³¹P in the s1/2–d3/2–f7/2 shell model with a Gaussian force

³¹P is modelled as one proton and two neutrons outside an inert ²⁸Si core, in the finite basis of the orbits 1s1/2, 0d3/2 and 0f7/2 at ε = 0, 1.3 and 3.6 MeV. They interact only through the force v exp(−r₁₂²/(0.8 b)²), for oscillator orbitals of length b, with v = −48, −32, 0 and 0 MeV in triplet-even, singlet-even, triplet-odd and singlet-odd states. Bound the ground-state energy E, the lowest of 157 levels.

Bounds are rounded outwards (lower ones down, upper ones up). Gaps come from the printed numbers.

Some diagonal elements of the interaction V, in MeV:
s1/2–s1/2, J = 0, 1: −1.65, −2.47
s1/2–d3/2, J = 1, 2: −2.08, −1.25 (T = 0) and 0, −0.56 (T = 1)
d3/2–d3/2, J = 0…3: −1.25, −1.37, −0.33, −1.87
Between J = 0 pairs in s1/2, d3/2, f7/2, V ≈ [−1.65, −0.49, −0.64; −0.49, −1.25, −1.21; −0.64, −1.21, −1.53].

Average over all determinants of protons (s1/2)¹, neutrons (s1/2)². Pair counts times means of the unrounded V, isospin 0 then 1, are 1.5·(−2.470) + 1.5·(−1.646) for s1/2–s1/2. With Σε = 0, this centroid gives E ≤ −6.17.

H is the sum over 3 pairs of V + (ε₁ + ε₂)/2, whose lowest eigenvalues, with their (J, T), are at least −2.706 (1⁺, 0), −2.022 (0⁺, 1), −1.917 (1⁺, 0) and −0.628 (3⁺, 0). So E ≥ 3·(−2.706) ≥ −8.12.

Minimizing ⟨H⟩ over two-body density matrices that obey necessary conditions gives a lower bound. Coupled to good angular momentum, the matrix has 47 entries, with ⟨T²⟩ ≥ 3/4. D, Q and G require ⟨O†O⟩ ≥ 0 for O = aa, a†a† and a†a, and T1 and T2 require ⟨O†O + OO†⟩ ≥ 0 for a†a†a† and a†a†a, in blocks labelled by the rank, parity and isospin of O. Where a row's optimum clearly violates a block not yet imposed, one is named.
conditions | blocks, largest size | E ≥ | gap | violated eigenvalue | time
D | 18, 4 | −7.091 | 18% | G(1⁺, 0): −0.037 | 30 ms
DQ | 36, 4 | −7.091 | 18% | G(1⁺, 0): −0.037 | 70 ms
DG | 42, 5 | −6.621 | 4.8% | T2(5/2⁺, 1/2): −0.014 | 60 ms
DQG | 60, 5 | −6.621 | 4.8% | T2(5/2⁺, 1/2): −0.014 | 80 ms
+T1 | 93, 13 | −6.621 | 4.8% | T2(5/2⁺, 1/2): −0.013 | 0.2 s
+T2 | 132, 38 | −6.537 | 2.4% | – | 0.9 s
From above, Hartree–Fock (0.1 s) gives −6.174 and diagonalization in the better parity sector (84 states, 20 ms) gives −6.455. So −6.537 ≤ E ≤ −6.455 MeV, with the lower bound from the +T2 row, whose own certificate isn't printed. Gaps to that upper bound are shares of 3.47 MeV, the depth of V's lowest eigenvalue.

In the trial state, the DQG certificate's squares make up its gap of 0.166 MeV (D 51%, G 49%). Of its 24 G blocks, these matter most. Listed, from unrounded values, are the lowest eigenvalue at the DQ optimum, the MeV lost if the block is dropped, its squares' value in the trial state, and the main transitions in its leading square.
block | eigenvalue | loss | value | transitions
(1⁺, 0) | −0.04 | 0.092 | 0.03 | 89% f7/2→f7/2, 6% d3/2→d3/2, 4% d3/2→s1/2
(3⁻, 0) | −0.02 | 0.062 | 0.02 | 98% f7/2→s1/2
(2⁺, 0) | −0.02 | 0.033 | 0.03 | 95% d3/2→s1/2

The orbits' occupations (uncertified), and the number of pairs in the fullest J = 0 isotriplet, with I the total spin:
optimum | s1/2 | d3/2 | f7/2 | pairs | ⟨I²⟩
DQ | 2.49 | 0.36 | 0.15 | 1.50 | −2.6
DQG | 2.79 | 0.16 | 0.06 | 1.50 | 0.6
+T1 | 2.79 | 0.16 | 0.06 | 1.50 | 0.6
+T2 | 2.83 | 0.12 | 0.05 | 1.48 | 0.7
Hartree–Fock | 3.00 | 0 | 0 | 1.50 | 0.8
diagonalization | 2.90 | 0.07 | 0.04 | 1.46 | 0.8

With ⟨H⟩ ≤ −6.45 added, the last rung proves that the lowest state has, on average, 2.61 to 2.96 nucleons in s1/2, 0.01 to 0.32 in d3/2 and 0.00 to 0.13 in f7/2.